Concavity in a coupling for the quantum dimer model on a graph of ten sites and 19 bonds

The bonds ⟨ij⟩ are 1–2, 1–3, 1–4, 2–4, 2–5, 3–4, 3–6, 3–7, 4–5, 4–7, 4–8, 5–8, 6–7, 6–9, 7–8, 7–9, 7–10, 8–10, 9–10. The states are the coverings of all sites by disjoint bonds. Each way of re-pairing two dimers has amplitude −t, and adds v to the energy of the covering that allows it. Bound the lowest eigenvalue E(v) over the whole range given, and at its midpoint the ground-state mean O of dH/dv, which is the number of possible re-pairings.
  (a) t = 3; −4 ≤ v ≤ 2
  (b) t = 1; 3 ≤ v ≤ 7
  (c) t = 1; −5 ≤ v ≤ −3
  (d) t = 1; −2 ≤ v ≤ 0

Bounds are rounded outwards (lower ones down, upper ones up). Percentages come from the rounded numbers as printed.

(a) No off-diagonal element is positive, so by Perron–Frobenius some ground state is nonnegative and has every symmetry. Up to the site permutations (1 5)(3 8)(6 10) and (1 6)(2 9)(4 7)(5 10), the amplitudes (with their weights) are ψ₁ on [1–2 3–4 5–8 6–7 9–10] (4), ψ₂ on [1–2 3–4 5–8 6–9 7–10] (4), ψ₃ on [1–2 3–6 4–5 7–9 8–10] (4), ψ₄ on [1–2 3–6 4–7 5–8 9–10] (2). The weight w counts the configurations that share an amplitude. H is symmetric for the squared norm Σ wψ², and ⟨H⟩ = Σ wψ(Hψ)/Σ wψ². On the amplitudes, H acts as
  (Hψ)₁ = 3vψ₁ − 3ψ₂ − 3ψ₃ − 3ψ₄
  (Hψ)₂ = −3ψ₁ + 2vψ₂ − 3ψ₃
  (Hψ)₃ = −3ψ₁ − 3ψ₂ + (−3 + 3v)ψ₃
  (Hψ)₄ = −6ψ₁ + 2vψ₄

For any positive ψ, the lowest level is a weighted average of the entry-by-entry ratios Hψ/ψ, as the overlap of ψ with that nonnegative ground state shows. So the least ratio is a lower bound (Barta). Barta's bound at the two ends:
  at v = −4, ψ = (47, 28, 56, 26) gives Hψ = (−894, −533, −1065, −490) and E ≥ −533/28 ≥ −19.04
  at v = 2, ψ = (54, 50, 56, 49) gives Hψ = (−141, −130, −144, −128) and E ≥ −128/49 ≥ −2.62
A minimum of linear functions is concave, so in between E lies above the chord through these bounds: E ≥ −8.096 + 2.736v, with its left end kept and its slope rounded down.

The trial state (13, 10, 15, 9) gives
  E ≤ [−5304 − 3360 − 6840 − 1404 + (2028 + 800 + 2700 + 324)v]/(676 + 400 + 900 + 162) = (−16908 + 5852v)/2138,
so −10.832 ≤ E(−1) ≤ −10.64. The midpoint's ground state is a trial state at both ends, so E(midpoint ± s) ≤ E(midpoint) ± sO. Thus (−2.62 + 10.64)/3 ≤ O ≤ (−10.64 + 19.04)/3, or 2.673 ≤ O ≤ 2.800. Numerically (uncertified) E(−1) ≈ −10.648 and O ≈ 2.743, so the range is 4.6% of |O|.

(b) Now
  (Hψ)₁ = 3vψ₁ − ψ₂ − ψ₃ − ψ₄
  (Hψ)₂ = −ψ₁ + 2vψ₂ − ψ₃
  (Hψ)₃ = −ψ₁ − ψ₂ + (−1 + 3v)ψ₃
  (Hψ)₄ = −2ψ₁ + 2vψ₄

Barta's bound at the two ends:
  at v = 3, ψ = (34, 54, 28, 59) gives Hψ = (165, 262, 136, 286) and E ≥ 286/59 ≥ 4.84
  at v = 7, ψ = (16, 49, 10, 60) gives Hψ = (217, 660, 135, 808) and E ≥ 202/15 ≥ 13.46
The chord gives E ≥ −1.625 + 2.155v.

The trial state (3, 7, 2, 8) gives
  E ≤ [−204 − 140 − 96 − 96 + (108 + 392 + 48 + 256)v]/(36 + 196 + 16 + 128) = (−536 + 804v)/376,
so 9.150 ≤ E(5) ≤ 9.27. The ends then give (13.46 − 9.27)/2 ≤ O ≤ (9.27 − 4.84)/2, or 2.095 ≤ O ≤ 2.215. Numerically E(5) ≈ 9.265 and O ≈ 2.141, so the range is 5.6% of |O|.

(c) Now
  (Hψ)₁ = 3vψ₁ − ψ₂ − ψ₃ − ψ₄
  (Hψ)₂ = −ψ₁ + 2vψ₂ − ψ₃
  (Hψ)₃ = −ψ₁ − ψ₂ + (−1 + 3v)ψ₃
  (Hψ)₄ = −2ψ₁ + 2vψ₄

Barta's bound at the two ends:
  at v = −5, ψ = (3, 1, 4, 1) gives Hψ = (−51, −17, −68, −16) and E ≥ −17
  at v = −3, ψ = (38, 17, 49, 15) gives Hψ = (−423, −189, −545, −166) and E ≥ −423/38 ≥ −11.14
The chord gives E ≥ −2.35 + 2.93v.

The trial state (10, 4, 13, 3) gives
  E ≤ [−800 − 368 − 1404 − 120 + (1200 + 128 + 2028 + 36)v]/(400 + 64 + 676 + 18) = (−2692 + 3392v)/1158,
so −14.070 ≤ E(−4) ≤ −14.04. The ends then give (−11.14 + 14.04) ≤ O ≤ (−14.04 + 17), or 2.900 ≤ O ≤ 2.960. Numerically E(−4) ≈ −14.043 and O ≈ 2.932, so the range is 2.0% of |O|.

(d) Now
  (Hψ)₁ = 3vψ₁ − ψ₂ − ψ₃ − ψ₄
  (Hψ)₂ = −ψ₁ + 2vψ₂ − ψ₃
  (Hψ)₃ = −ψ₁ − ψ₂ + (−1 + 3v)ψ₃
  (Hψ)₄ = −2ψ₁ + 2vψ₄

Barta's bound at the two ends:
  at v = −2, ψ = (40, 21, 49, 19) gives Hψ = (−329, −173, −404, −156) and E ≥ −404/49 ≥ −8.25
  at v = 0, ψ = (54, 43, 59, 41) gives Hψ = (−143, −113, −156, −108) and E ≥ −143/54 ≥ −2.65
The chord gives E ≥ −2.65 + 2.8v.

The trial state (13, 8, 15, 8) gives
  E ≤ [−1612 − 896 − 2160 − 416 + (2028 + 512 + 2700 + 256)v]/(676 + 256 + 900 + 128) = (−5084 + 5496v)/1960,
so −5.450 ≤ E(−1) ≤ −5.39. The ends then give (−2.65 + 5.39) ≤ O ≤ (−5.39 + 8.25), or 2.740 ≤ O ≤ 2.860. Numerically E(−1) ≈ −5.399 and O ≈ 2.803, so the range is 4.3% of |O|.